Two bosons in a lattice of three wells, in one dimension

Two bosons (ħ = m = 1) move in the continuum between hard walls at x = ±3, in the potential v(x) = −2 cos(πx). They have the Gaussian repulsion w(r) = 4 exp(−r²). E is the lowest level, and E′ the second level.

Bounds, including those on one-particle levels and Onsager's cost, are rounded outwards (lower ones down, upper ones up). Tabulated gaps come from the printed numbers.

The lowest one-particle levels are:
orbital | free wavenumber | energy to first order in v | certified at least
1 | (1/6)π | 0.137 + 0 | −0.281
2 | (1/3)π | 0.548 + 0 | −0.031
3 | (1/2)π | 1.234 − 1.000 | 0.142
4 | (2/3)π | 2.193 + 0 | 2.562
5 | (5/6)π | 3.427 + 0 | 3.612
Dropping w gives E ≥ −2 × 0.281 = −0.562.

Onsager: w is positive definite, so the two particles with countercharges 0.2 and 0.2 at −1.75 and 1.75 have energy ≥ 0, self-terms included. In place of their repulsion, v gains 0.2w(|x + 1.75|) + 0.2w(|x − 1.75|), at a cost of ½(2 + 0.2² + 0.2²)w(0) + 0.04w(3.5) ≤ 4.161. The new levels give E ≥ −2 × 0.050 − 4.161 = −4.261, worse than dropping w.

A preliminary trial state gives E ≤ −0.19. Bazley's inequality w ≥ P[P(w + c)⁻¹P]⁻¹P − c holds for any projection P and shift c > 0. If P keeps the orbital products with energy under the cutoff −0.19 + c, all others stay at or above −0.19, and a finite matrix gives the bound. For the orbitals (1,1) alone, ⟨w⟩ ≈ 1.692 would become 1/2.871 − 0.1 ≈ 0.248 at c = 0.1. The cutoff −0.09 keeps (1,1), (1,2) and (1,3), where 1/(w + 0.1) ≈ [[2.871, 0, 2.195], [0, 3.257, 0], [2.195, 0, 3.202]]. From unrounded entries and orbital energies, H becomes [[0.070, 0, −0.502], [0, −0.104, 0], [−0.502, 0, 0.418]], which gives −0.288. The final trial state's main configurations in the first eight orbitals have these uncertified weights.
orbitals | energy | in that matrix's lowest state | in the final trial state
(1,1) | −2 × 0.281 = −0.562 | 0.6637 | 0.4020
(2,2) | −2 × 0.031 = −0.062 | left out | 0.3000
(1,3) | −0.281 + 0.142 = −0.139 | 0.3363 | 0.2953
(2,4) | −0.031 + 2.562 = 2.531 | left out | 0.0016
(1,5) | −0.281 + 3.612 = 3.331 | left out | 0.0009
all others | – | under 0.0005 | 0.0002

Rayleigh–Ritz gives upper bounds, and gaps are relative to w's effect, 0.363.
c | cutoff | states | lower | upper | gap | time
0.1 | −0.09 | 3 | −0.29 | 0.53 | 226% | 30 ms
3 | 2.81 | 9 | −0.2011 | −0.1941 | 1.9% | 30 ms
10 | 9.81 | 28 | −0.19943 | −0.19924 | 0.052% | 40 ms
30 | 29.81 | 82 | −0.1993826 | −0.1993820 | 0.00017% | 40 ms
At the fixed cutoff 9.81, c = 0.5 gives −0.200506, c = 5 gives −0.199555, c = 10 gives −0.199421 and c = 11 gives only the omitted states' 9.81 − 11 = −1.19. Altogether −0.1993826 ≤ E ≤ −0.1993820. Even without w, the enclosures of the orbital energies would leave a gap of 2.9×10⁻⁷.

The same method encloses the other states.
state | bound without w | main orbitals and weight | lower | upper | minus E
second level | −0.312 | (1,2), 69% | 0.1024625 | 0.1024633 | [0.3018445, 0.3018459]
third level | −0.139 | (3,3), 58% | 0.2560233 | 0.2560240 | [0.4554053, 0.4554066]

Other repulsions give:
w | E | E′ − E
0.4 exp(−r²) | [−0.42912, −0.42911] | [0.21847, 0.21849]
exp(−r²) | [−0.32923, −0.32922] | [0.20479, 0.20481]
2 exp(−r²) | [−0.25863, −0.25862] | [0.22766, 0.22768]
6 exp(−r²) | [−0.16977, −0.16976] | [0.37685, 0.37687]